A particle in a wavy disc with the harmonics 2 and 6

A hard wall follows (1.5ρ cos t, ρ sin t), with ρ = 1 − 0.1 cos 2t − 0.05 cos 6t. Bound the lowest eigenvalue λ of the continuum −∇² inside.

Bounds, including those on the sums u and v, are rounded outwards (lower ones down, upper ones up). Percentages come from the printed bounds.

The area is 1.509375π, so Faber–Krahn gives λ ≥ 3.831. In polar coordinates, these two sums solve −∇²ψ = k²ψ exactly, for k = 1.97 and 2.02:

u = J₀(1.97r) + 0.29 J₂(1.97r) cos 2θ + 0.6 J₄(1.97r) cos 4θ − 12 J₆(1.97r) cos 6θ − 190 J₈(1.97r) cos 8θ
v = J₀(2.02r) + 0.24 J₂(2.02r) cos 2θ + 0.47 J₄(2.02r) cos 4θ − 9.9 J₆(2.02r) cos 6θ − 130 J₈(2.02r) cos 8θ

Along the part of the wall that symmetry doesn't repeat, with each term rounded to three decimals and left out if that gives zero:

t | r, θ | u on the wall | v on the wall
0° | 1.275, 0.0° | −0.054 + 0.130 + 0.045 − 0.052 − 0.024 = 0.045 | −0.085 + 0.109 + 0.038 − 0.049 − 0.020 = −0.007
7.5° | 1.296, 5.0° | −0.074 + 0.129 + 0.045 − 0.049 − 0.021 = 0.030 | −0.105 + 0.109 + 0.038 − 0.047 − 0.018 = −0.023
15° | 1.344, 10.1° | −0.119 + 0.126 + 0.041 − 0.034 − 0.006 = 0.008 | −0.149 + 0.106 + 0.035 − 0.032 − 0.005 = −0.045
22.5° | 1.387, 15.4° | −0.156 + 0.118 + 0.028 + 0.004 + 0.026 = 0.020 | −0.186 + 0.098 + 0.024 + 0.004 + 0.021 = −0.039
30° | 1.392, 21.1° | −0.161 + 0.102 + 0.006 + 0.050 + 0.047 = 0.044 | −0.190 + 0.085 + 0.005 + 0.047 + 0.039 = −0.014
37.5° | 1.349, 27.1° | −0.124 + 0.079 − 0.017 + 0.068 + 0.030 = 0.036 | −0.154 + 0.066 − 0.015 + 0.064 + 0.025 = −0.014
45° | 1.275, 33.7° | −0.054 + 0.050 − 0.032 + 0.048 = 0.012 | −0.085 + 0.042 − 0.027 + 0.046 = −0.024
52.5° | 1.198, 41.0° | 0.023 + 0.017 − 0.035 + 0.015 − 0.013 = 0.007 | −0.008 + 0.015 − 0.030 + 0.014 − 0.011 = −0.020
60° | 1.146, 49.1° | 0.079 − 0.017 − 0.030 − 0.012 − 0.009 = 0.011 | 0.048 − 0.014 − 0.026 − 0.011 − 0.007 = −0.010
67.5° | 1.126, 58.1° | 0.100 − 0.051 − 0.018 − 0.026 + 0.002 = 0.007 | 0.069 − 0.044 − 0.015 − 0.024 + 0.002 = −0.012
75° | 1.131, 68.1° | 0.095 − 0.084 + 0.001 − 0.018 + 0.010 = 0.004 | 0.064 − 0.071 + 0.001 − 0.017 + 0.008 = −0.015
82.5° | 1.144, 78.8° | 0.081 − 0.109 + 0.022 + 0.011 = 0.005 | 0.050 − 0.092 + 0.019 + 0.011 = −0.012
90° | 1.150, 90.0° | 0.074 − 0.118 + 0.032 + 0.029 − 0.011 = 0.006 | 0.043 − 0.100 + 0.027 + 0.028 − 0.009 = −0.011

A fine grid with a bound on the second derivative proves u ≥ 0.0039 and v ≤ −0.0069 on the whole wall. As v(0) = 1, a nodal domain of v lies inside, so λ ≤ 2.02² = 4.0804. If u were negative somewhere inside, that nodal domain would have the level 1.97², and so by Faber–Krahn an area of at least 1.490π. For r ≤ 0.15, |Jₘ(x)| ≤ (x/2)ᵐ/m! gives u ≥ J₀(0.2955) − 0.004 > 0. The remaining area 1.486875π is too small. So u is positive, and by Barta λ ≥ 1.97² = 3.8809. Linear programs for the coefficients, which must leave a margin for the gaps in the grid, give:

highest order | lower | upper | gap/upper | time
0 | 2.96 | 4.57 | 35% | 0.1 s
2 | 3.56 | 4.31 | 17% | 0.3 s
4 | 3.63 | 4.25 | 15% | 0.4 s
8 | 3.917 | 4.018 | 2.5% | 0.4 s
14 | 3.951 | 3.984 | 0.83% | 0.4 s
22 | 3.960 | 3.975 | 0.38% | 0.8 s
34 | 3.9651 | 3.9704 | 0.13% | 1.2 s

The best lower bound, 3.9651, beats Faber–Krahn by 3.5%.